Electron capture from Li²⁺ (n = 2) into Si¹³⁺ (n = 7)

An electron in ℝ³ has H = −½Δ − 14/r_A − 3/r_B in atomic units, with A and B fixed R apart. In ξ = (r_A+r_B)/R and η = (r_B−r_A)/R, the level 7hσ of SiLi¹⁶⁺ has axial angular momentum m = 0, one node in ξ and 5 nodes in η, and 8iσ has one more in η (the names are those of the united atom). How close do their energies E come for 8 ≤ R ≤ 12?

Bounds are rounded outwards (lower ones down, upper ones up). Percentages and the tables' bounds on the gap come from the printed numbers.

A's n = 7 parabolic state with n₁ = 1, n₂ = 5 has E ≈ −2 − 3/R − 9/R² − 18/R³, and B's n = 2 state with n₂ = 0 has E ≈ −9/8 − 14/R + 14/R² − 28/(3R³). To order 1/R these uncertified curves meet at 11/(7/8) = 12.6, and with all their terms at 9.78. Their combinations have 5 + 0 = 5 or 6 nodes in η.

With E = −2p²/R², 2r_Ar_B(H−E) is the sum of X = −∂(ξ²−1)∂ + p²(ξ²−1) − 17Rξ on ξ > 1 and Y = −∂(1−η²)∂ + p²(1−η²) − 11Rη on |η| < 1. Both levels use X's second eigenvalue α, with Y's sixth or seventh β. Those never coincide, so 7hσ and 8iσ can't cross. As α + β grows with p and vanishes at a level, the level is above a trial energy exactly when α + β > 0 there. On Laguerre and Legendre series, X and Y are diagonal plus a sum of squares. Dropping the squares beyond a cut gives exact floors under α and β, and zeroing the coefficients beyond it gives ceilings.
At R = 9.91 and p = 10.9, 7hσ has α ≤ −123.42 and β ≤ 123.31, so α + β ≤ −0.11, and 8iσ has α ≥ −123.5 and β ≥ 123.6, so α + β ≥ 0.1. In Y, 118.8(1−η²) − 109.0η crests at η = −0.46 with the value 143.8, 20.5 above 7hσ's β ≈ 123.3, so the electron has to tunnel from B to A.

At 9.91, cuts at N Laguerre and L Legendre terms give:
N | L | 7hσ | 8iσ | apart by at least | time
3 | 12 | [−4.31, −2.40] | [−3.81, −2.14] | overlap | 8 ms
3 | 14 | [−3.26, −2.40] | [−2.53, −2.29] | overlap | 9 ms
3 | 16 | [−2.55, −2.41] | [−2.52, −2.38] | overlap | 9 ms
4 | 18 | [−2.4308, −2.4213] | [−2.4182, −2.4129] | 0.0031 | 10 ms
4 | 20 | [−2.4239, −2.4223] | [−2.4158, −2.4140] | 0.0065 | 10 ms
5 | 23 | [−2.42250, −2.42248] | [−2.41425, −2.41423] | 0.00823 | 10 ms

From 8 to 12 the two trade places. The last column has each one's probability (uncertified) of being on B's side of the crest in Y's potential.
R | 7hσ | 8iσ | gap ≤ | on B
8 | [−2.71, −2.70] | [−2.57, −2.56] | 0.15 | 0.95, 0.07
9.7 | [−2.446, −2.445] | [−2.430, −2.429] | 0.017 | 0.88, 0.12
9.85 | [−2.4284, −2.4283] | [−2.4192, −2.4191] | 0.0093 | 0.65, 0.35
9.91 | [−2.422484, −2.422483] | [−2.414235, −2.414234] | 0.00825 | 0.44, 0.56
10 | [−2.4154, −2.4153] | [−2.4054, −2.4053] | 0.011 | 0.16, 0.83
10.1 | [−2.409, −2.408] | [−2.395, −2.394] | 0.015 | 0.06, 0.94
12 | [−2.33, −2.32] | [−2.21, −2.20] | 0.13 | <0.01, >0.99

A table says nothing between its rows, but the product RE falls as R grows, by the virial theorem. So on a stretch [x, y] the gap is at least (y × 8iσ's floor at y − x × 7hσ's ceiling at x)/y. For instance,
on [11.43, 12], (11.43×2.34 − 12×2.21)/12 ≥ 0.0188;
on [11.03, 11.43], (11.03×2.362 − 11.43×2.257)/11.43 ≥ 0.0223;
on [10.74, 11.03], (10.74×2.375 − 11.03×2.295)/11.03 ≥ 0.0175;
on [9.913, 9.929], (9.913×2.4222 − 9.929×2.4125)/9.929 ≥ 0.00579;
on [9.897, 9.913], (9.897×2.4236 − 9.913×2.414)/9.913 ≥ 0.00568;
on [9.88, 9.897], (9.88×2.4253 − 9.897×2.4154)/9.897 ≥ 0.00573;
on [8.09, 8.59], (8.09×2.689 − 8.59×2.511)/8.59 ≥ 0.0214;
on [8, 8.09], (8×2.7 − 8.09×2.56)/8.09 ≥ 0.109.
32 stretches prove a gap of at least 0.00500, 57 stretches (0.7 s) prove 0.00750, and 115 stretches (1.6 s) prove 0.00810. So the least gap is in [0.00810, 0.00825], which fixes it to 1.9%; its top end is 0.73% of Li²⁺'s n = 2 binding energy.

The slopes of the two series differ by 11/R² − 46/R³ − 26/R⁴ = 0.0620 at R = 9.91. With that, Landau–Zener theory (no bound) gives even odds of capture in one passage at the radial speed π(0.00825)²/(2 ln 2 × 0.0620) = 0.0025.